Diffusion coefficient of an exclusion process whose hops depend on four neighbours

Each site of an infinite chain is empty (0) or holds a particle (1). Strings of adjacent sites change at these rates:
001000 ⇌ 000100: 1 both ways
001001 ⇌ 000101: 3 both ways
001010 ⇌ 000110: 3 both ways
001011 ⇌ 000111: 1 both ways
011000 ⇌ 010100: 3 both ways
011001 ⇌ 010101: 1 both ways
011010 ⇌ 010110: 1 both ways
011011 ⇌ 010111: 5 both ways
101000 ⇌ 100100: 3 both ways
101001 ⇌ 100101: 1 both ways
101010 ⇌ 100110: 1 both ways
101011 ⇌ 100111: 5 both ways
111000 ⇌ 110100: 1 both ways
111001 ⇌ 110101: 5 both ways
111010 ⇌ 110110: 5 both ways
111011 ⇌ 110111: 2 both ways
In equilibrium the sites are independent, and 0, 1 have probabilities 1/4, 3/4. Particles are conserved, so there is no gap: if nothing else is conserved, hydrodynamics predicts that a wave of small wave number k relaxes at the rate Dk². Bound the Green–Kubo coefficient D.

Bounds are rounded outwards (lower ones down, upper ones up). Percentages come from the printed bounds, and the one after “at least” is rounded down.

The density is 3/4, and the particle number's variance per site is χ = 3/16. By the Varadhan–Spohn formula, Dχ is the infimum of ΣPc(d + δG)². The sum is over the forward moves, of probability P, rate c and particle displacement d, and δG is the change in any weighted count G of local patterns. G = 0 gives Dχ ≤ (3/4096) + (9/4096)(3) + (9/4096)(3) + (27/4096) + (9/4096)(3) + (27/4096) + (27/4096) + (81/4096)(5) + (9/4096)(3) + (27/4096) + (27/4096) + (81/4096)(5) + (27/4096) + (81/4096)(5) + (81/4096)(5) + (243/4096)(2) = 2379/4096, so D ≤ 793/256.

Upper bounds. Let N count a pattern, with * for any site. Scaling one count optimally removes b²/A, where b = ΣPc·d·δG and A = ΣPc·δG². For G = N(1*111) − N(111*1), the flux Pc, in units of 1/1048576, splits by (d, δG) as (1, −1): 98010, (1, 0): 454557, (1, 1): 53784, (1, 2): 2673. The distinct gains from a pattern of up to 5 sites that contains no 0, alone or less its mirror image:
G | b | A | D ≤
N(1**11) | −837/65536 | 0.5168 | 3.096
N(1*111) | −0.01854 | 0.2775 | 3.092
N(1**11) − N(11**1) | −837/32768 | 0.1418 | 3.074
N(1*111) − N(111*1) | −0.03708 | 0.1550 | 3.051
Together, N(1*111) − N(111*1), N(1*11) − N(11*1) and N(1**11) − N(11**1) have A = [[0.15496,0.084045,0.081728], [0.084045,81/512,−729/16384], [0.081728,−729/16384,0.14178]] and b = (−0.037079, 0, −837/32768). The weights −A⁻¹b = (0.666, −0.451, −0.345) remove b·A⁻¹b, and give D ≤ 3.014.

Lower bounds. Take other reversible rates a, of either sign, on the same moves, such that forward minus backward rates in a window equal h(window less its last site) − h(window less its first). Then ΣPa·δG = 0 for every G, and Cauchy–Schwarz gives Dχ ≥ (ΣPad)²/Σ(Pa²/c).
With each rule padded to 6 sites, take a = −1 for 001000→000100, 2 for 001001→000101, 3 for 001010→000110, 4 for 001011→000111, 3 for 011000→010100, 6 for 011001→010101, 5 for 011010→010110, 6 for 011011→010111, 2 for 101000→100100, 5 for 101001→100101, 6 for 101010→100110, 7 for 101011→100111, 4 for 111000→110100, 7 for 111001→110101, 6 for 111010→110110, 7 for 111011→110111. Then h = −[**1**] + 3[**1*1] + 4[**11*] − 2[**111] − 3[*1**1] − [*1*1*] + 2[*1*11] + 4[*11**] − 2[*111*] − 3[1**1*] + 3[1*1**] + 2[11*1*] − 2[111**], where brackets test a pattern. So Dχ ≥ (147/128)²/(3.161), and D ≥ 2.225.

Optimizing over all patterns, or all such rates, within a window:
sites | independent choices of a | D ≥ | D ≤ | seconds
2 | – | – | 3.098 | <0.01
3 | – | – | 3.098 | <0.01
4 | – | – | 3.098 | <0.01
5 | – | – | 3.014 | 0.01
6 | 4 | 2.227 | 2.776 | 0.05
7 | – | – | 2.756 | 0.3
8 | 10 | 2.342 | 2.749 | 0.8
10 | 32 | 2.483 | – | 2

So 2.483 ≤ D ≤ 2.749, a width of 9.7% of the upper bound. The uncorrelated estimate G = 0 is too high by at least 12%. With the same rates at other densities (a on 8 sites, G on 7):
density | bound from G = 0 | D ≥ | D ≤
1/4 | 2.036 | 1.582 | 1.815
1/2 | 2.563 | 1.741 | 2.180
9/10 | 2.830 | 2.515 | 2.706
27/28 | 2.378 | 2.310 | 2.355